Classical Heisenberg spins on the diamond lattice, with J₁, J₃ and J₄

The infinite diamond lattice has sites (0,0,0), (1,1,1), repeated with periods (2,2,0), (2,0,2) and (0,2,2), with metric R² = x² + y² + z². Each site has a classical unit vector S in three dimensions, and H = Σ J Sᵢ·Sⱼ, counting each pair once, with couplings labelled by symmetry class.

class | R² | example | pairs per site
1 | 3 | (0,0,0) to (1,1,1) | 2
3 | 11 | (0,0,0) to (−3,1,1) | 6
4 | 16 | (0,0,0) to (4,0,0) | 3

Bound the ground-state energy per site, E₀, for (J₁, J₃, J₄) = (6, 1, 6), (3, 1, 2), (−3, 1, −1) and (10, 1, 2).

Decimal bounds are rounded outwards (lower ones down, upper ones up). The field that saturates the spins is rounded up, and gaps come from the printed bounds.

The Luttinger–Tisza method relaxes |S| = 1 on every site to ⟨|S|²⟩ = 1 on average. The energy is then a quadratic form in Fourier modes, so E₀ ≥ min λ(k), where λ is the lowest eigenvalue of Λ = ½ Σ J e^(ik·r), summed over the separations r from one sublattice to another. Here k·r = ux + vy + wz, and the sublattices are those of (0,0,0) and (1,1,1). The nonzero upper entries are
Λ₁₁ = Λ₂₂ = J₄(cos 4u + cos 4v + cos 4w)
Λ₁₂ = 2J₁(cos u cos v cos w − i sin u sin v sin w) + 2J₃(cos 3u cos v cos w + i sin 3u sin v sin w + cos u cos 3v cos w + i sin u sin 3v sin w + cos u cos v cos 3w + i sin u sin v sin 3w)

Symmetric points of the zone, with some exact eigenvalues, are:
k₁ = (0°, 0°, 0°): 3J₄ − 2J₁ − 6J₃, 2J₁ + 6J₃ + 3J₄
k₂ = (90°, 0°, 0°): 3J₄ (×2)
k₃ = (90°, 45°, 0°): J₄ (×2)
k₄ = (45°, 45°, 45°): J₁ − 3J₃ − 3J₄, 3J₃ − J₁ − 3J₄

For (6, 1, 6), in terms of each class's mean C = ⟨Sᵢ·Sⱼ⟩, the energy per site is E = 12C₁ + 6C₃ + 18C₄ ≥ −36. A squared sum of the spins a, b, c, … of a cluster is never negative, and averaging it over the cluster's symmetry images constrains these means. Brackets give the classes of its pairs. Elaborate squares can do better than simple ones, but are listed only where they match the best bound from λ.
On the triangle a (0,0,0), b (4,0,0), c (1,1,1) [ac in class 1; bc in 3; ab in 4], ⟨|2a + b + c|²⟩ = 6 + 4C₁ + 2C₃ + 4C₄, so L₁ = 3 + 2C₁ + C₃ + 2C₄ ≥ 0. So E + 24 = 6L₁ + 6(1 + C₄) ≥ 0.
In floating point, λ = 0, 18, 6, −21 at the symmetric points. The least found is −21, at k₄. A grid of N steps along each reciprocal period misses at most B(2π/N)²/8, where B sums bounds on Λ's second derivatives in those phases. With B = 585/8, the grids N = 8, 64, 8192 (refined only where needed, in interval arithmetic) each have the least λ = −21, and so prove E₀ ≥ −26.7, −21.089, −21.0001, in 0.3 s.
Collinear spins at azimuth k·r + φ on the site at r (one φ for each sublattice), with k = (45°, 45°, 45°), φ = (0°, −135°), all at polar angle 90° (as whenever none is given), have C = (−1/2, 1/2, −1) and E = −21. So −21.0001 ≤ E₀ ≤ −21. Relative to the size of the upper bound, the gaps were 71% (bonds), 14% (squares) and 0.00048% (Luttinger–Tisza, all from the grid and rounding). The lower bound used only ⟨|S|²⟩ = 1, so it holds for every mode. The uniform mode has eigenvalue 36, so at magnetization M, E ≥ −21.0001 + 57.0001M², and a field h ≥ 114.01, which adds −hM, saturates the spins.

For (3, 1, 2), E = 6C₁ + 6C₃ + 6C₄ ≥ −18.
On the sites of L₁, L₂ = ⟨|a + b + c|²⟩ = 3 + 2C₁ + 2C₃ + 2C₄ ≥ 0. So E + 9 = 3L₂ ≥ 0.
Here λ = −6, 6, 2, −6 at the symmetric points. The least found is −7, at k = (33°, 33°, 33°). With B = 135/4, the grids N = 8, 64, 8192 have the least λ = −6.9973, −6.9985, −7, and so prove E₀ ≥ −9.6, −7.040, −7.0001, in 0.7 s.
Coplanar spins with k = (33°, 33°, 33°), φ = (0°, 164.8°) have C = (−0.52690, 0.02937, −0.66913) and E ≤ −6.9999. So −7.0001 ≤ E₀ ≤ −6.9999. The gaps were 157% (bonds), 29% (squares) and 0.0029% (Luttinger–Tisza, all from the grid and rounding).

For (−3, 1, −1), E = −6C₁ + 6C₃ − 3C₄ ≥ −15.
On the 5-site cluster a (0,0,0), b (4,0,0), c (2,2,0), d (3,−1,1), e (1,1,1) [ae, bd, ce in 1; ac, bc, de in a further class 2, with R² = 8; ad, be, cd in 3; ab in 4], ⟨|2a − b + c + d − e|²⟩ = 8 − 8C₁ + 8C₃ − 4C₄, so L₃ = 2 − 2C₁ + 2C₃ − C₄ ≥ 0. So E + 6 = 3L₃ ≥ 0.
Here λ = −3, −3, −1, −3 at the symmetric points. The least found is −4.6137, at k = (67°, 0°, 0°). With B = 99/4, the grids N = 8, 64, 8192 have the least λ = −4.6131, −4.6131, −4.6137, and so prove E₀ ≥ −6.6, −4.643, −4.6138, in 0.6 s.
Coplanar spins with k = (67°, 0°, 0°), φ = (0°, 0°) have C = (0.39073, −0.05071, 0.65503) and E ≤ −4.6137. So −4.6138 ≤ E₀ ≤ −4.6137. The gaps were 225% (bonds), 30% (squares) and 0.0022% (Luttinger–Tisza, all from the grid and rounding).

For (10, 1, 2), E = 20C₁ + 6C₃ + 6C₄ ≥ −32.
On a (1,1,−3), b (2,−2,0), c (0,0,0), d (4,0,0), e (2,2,0), f (1,1,1) [cf, ef in 1; bc, bd, ce, de in 2; ac, ae, bf, df in 3; af, be, cd in 4; ab, ad in a further class 5, with R² = 19], ⟨|a + b + c − d + 2e + 2f|²⟩ = 12 + 12C₁ + 6C₃ + 6C₄, so L₄ = 2 + 2C₁ + C₃ + C₄ ≥ 0. So E + 20 = 6L₄ + 8(1 + C₁) ≥ 0.
Here λ = −20, 6, 2, −13 at the symmetric points. The least found is −20, at k₁.
Collinear spins with k = (0°, 0°, 0°), φ = (0°, 180°) have C = (−1, −1, 1) and E = −20. So E₀ = −20. The gaps were 60% (bonds) and 0 (squares).